Testing whether energies add for a hindered plane rotor

(a) A plane rotor has H = −d²/dθ² + V with V = −2 cos θ − (1/4) cos 2θ, on 2π-periodic functions and in units of its rotational constant. E₀ is its lowest energy. The ground state has no node, so work among states even in θ. With c = cos θ ∈ [−1, 1], V = −c²/2 − 2c + 1/4. Let e₁ and e₂ be the corresponding energies with V replaced by V₁ = −c²/2 and by V₂ = 1/4 − 2c. Prove or refute the claim E₀ ≥ e₁ + e₂.
(b) As in (a), with V = −4 cos θ − (1/4) cos 2θ (which becomes −c²/2 − 4c + 1/4) and V₂ = 1/4 − 4c.

Bounds are rounded outwards (lower ones down, upper ones up). Percentages and bounds on e₁ + e₂ come from the rounded numbers as printed.

(a) Adding the two Hamiltonians counts the kinetic energy twice, so the claim is not automatic. For real W(θ), integrating ‖ψ′ + Wψ‖² by parts gives H = A†A + U, with A = d/dθ + W and U = V + W′ − W². As A†A ≥ 0, H ≥ inf U, and a number lies under U if the difference can be written with no negative term.

For V₁. With W = ac sin θ, U = a²c⁴ + (−a² + 2a − 1/2)c² − a, and inf U is largest near a = 0.246. For W = (c/4) sin θ,
  W′ = c²/2 − 1/4 and W² = c²/16 − c⁴/16
  U = c⁴/16 − c²/16 − 1/4
  U + 17/64 = c⁴/16 − c²/16 + 1/64 = (1/16)(c² − 1/2)² ≥ 0
so e₁ ≥ −17/64 > −0.266.

For V₂. With W = (kc² + bc + a) sin θ, U = k²c⁶ + 2bkc⁵ + (2ak + b² − k²)c⁴ + (2ab − 2bk + 3k)c³ + (a² − 2ak − b² + 2b)c² + (−2ab + a − 2k − 2)c − a² − b + 1/4, and inf U is largest near a = 1.22, b = −0.400 and k = 0.105. For W = (3c²/25 − 2c/5 + 6/5) sin θ,
  W′ = 9c³/25 − 4c²/5 + 24c/25 + 2/5 and W² = −9c⁶/625 + 12c⁵/125 − 271c⁴/625 + 108c³/125 − 124c²/125 − 24c/25 + 36/25
  U = 9c⁶/625 − 12c⁵/125 + 271c⁴/625 − 63c³/125 + 24c²/125 − 2c/25 − 79/100
  U + 21/25 = (c − 5/6)²[(9/625)c²(c − 5/2)² + (267/1250)(c + 65/534)² + 9283/160200] + (121/18000)(c − 35/33)² ≥ 0
so e₂ ≥ −21/25 = −0.84.

For V. Take ψ = 1 + 5c/3 + c², so that ψ′ = (−2c − 5/3) sin θ. Averaging over the normalized measure, ⟨cⁿ⁺²⟩/⟨cⁿ⟩ = (n + 1)/(n + 2) and odd moments vanish, so ⟨c²⟩ = 1/2, ⟨c⁴⟩ = 3/8 and ⟨c⁶⟩ = 5/16. Then
  norm = ⟨c⁴ + 10c³/3 + 43c²/9 + 10c/3 + 1⟩ = 3/8 + 43/18 + 1 = 271/72
  kinetic = ⟨−4c⁴ − 20c³/3 + 11c²/9 + 20c/3 + 25/9⟩ = −3/2 + 11/18 + 25/9 = 17/9
  potential = ⟨−c⁶/2 − 11c⁵/3 − 317c⁴/36 − 187c³/18 − 215c²/36 − 7c/6 + 1/4⟩ = −5/32 − 317/96 − 215/72 + 1/4 = −223/36
and E₀ ≤ (17/9 − 223/36)/(271/72) = −310/271 < −1.143.

So E₀ ≤ −1.143 < −1.106 ≤ e₁ + e₂, and the claim is false. Numerically (uncertified) e₁ ≈ −0.2578, e₂ ≈ −0.8201 and E₀ ≈ −1.1564, so the sum is off by 7.2% of the zero-point energy (1.09).

(b) For V₁. With W = ac sin θ, U = a²c⁴ + (−a² + 2a − 1/2)c² − a, and inf U is largest near a = 0.246. For W = (c/4) sin θ,
  W′ = c²/2 − 1/4 and W² = c²/16 − c⁴/16
  U = c⁴/16 − c²/16 − 1/4
  U + 17/64 = c⁴/16 − c²/16 + 1/64 = (1/16)(c² − 1/2)² ≥ 0
so e₁ ≥ −17/64 > −0.266.

For V₂. With W = (bc + a) sin θ, U = b²c⁴ + 2abc³ + (a² − b² + 2b)c² + (−2ab + a − 4)c − a² − b + 1/4, and inf U is largest near a = 1.66 and b = −0.333. For W = (42/25 − 9c/25) sin θ,
  W′ = −18c²/25 + 42c/25 + 9/25 and W² = −81c⁴/625 + 756c³/625 − 1683c²/625 − 756c/625 + 1764/625
  U = 81c⁴/625 − 756c³/625 + 1233c²/625 − 694c/625 − 5531/2500
  U + 243/100 = (1 − c)[(c − 1/2)²(4347/5000 − 81c/625) + (81/1000)(c + 1/18)²] ≥ 0
so e₂ ≥ −243/100 = −2.43.

For V. Take ψ = 1 + 3c + 2c², so that ψ′ = (−4c − 3) sin θ. Averaging over the normalized measure, ⟨cⁿ⁺²⟩/⟨cⁿ⟩ = (n + 1)/(n + 2) and odd moments vanish, so ⟨c²⟩ = 1/2, ⟨c⁴⟩ = 3/8 and ⟨c⁶⟩ = 5/16. Then
  norm = ⟨4c⁴ + 12c³ + 13c² + 6c + 1⟩ = 3/2 + 13/2 + 1 = 9
  kinetic = ⟨−16c⁴ − 24c³ + 7c² + 24c + 9⟩ = −6 + 7/2 + 9 = 13/2
  potential = ⟨−2c⁶ − 22c⁵ − 107c⁴/2 − 52c³ − 85c²/4 − 5c/2 + 1/4⟩ = −5/8 − 321/16 − 85/8 + 1/4 = −497/16
and E₀ ≤ (13/2 − 497/16)/9 = −131/48 < −2.729.

So E₀ ≤ −2.729 < −2.696 ≤ e₁ + e₂, and the claim is false. Numerically (uncertified) e₁ ≈ −0.2578, e₂ ≈ −2.4017 and E₀ ≈ −2.7707, so the sum is off by 7.5% of the zero-point energy (1.48).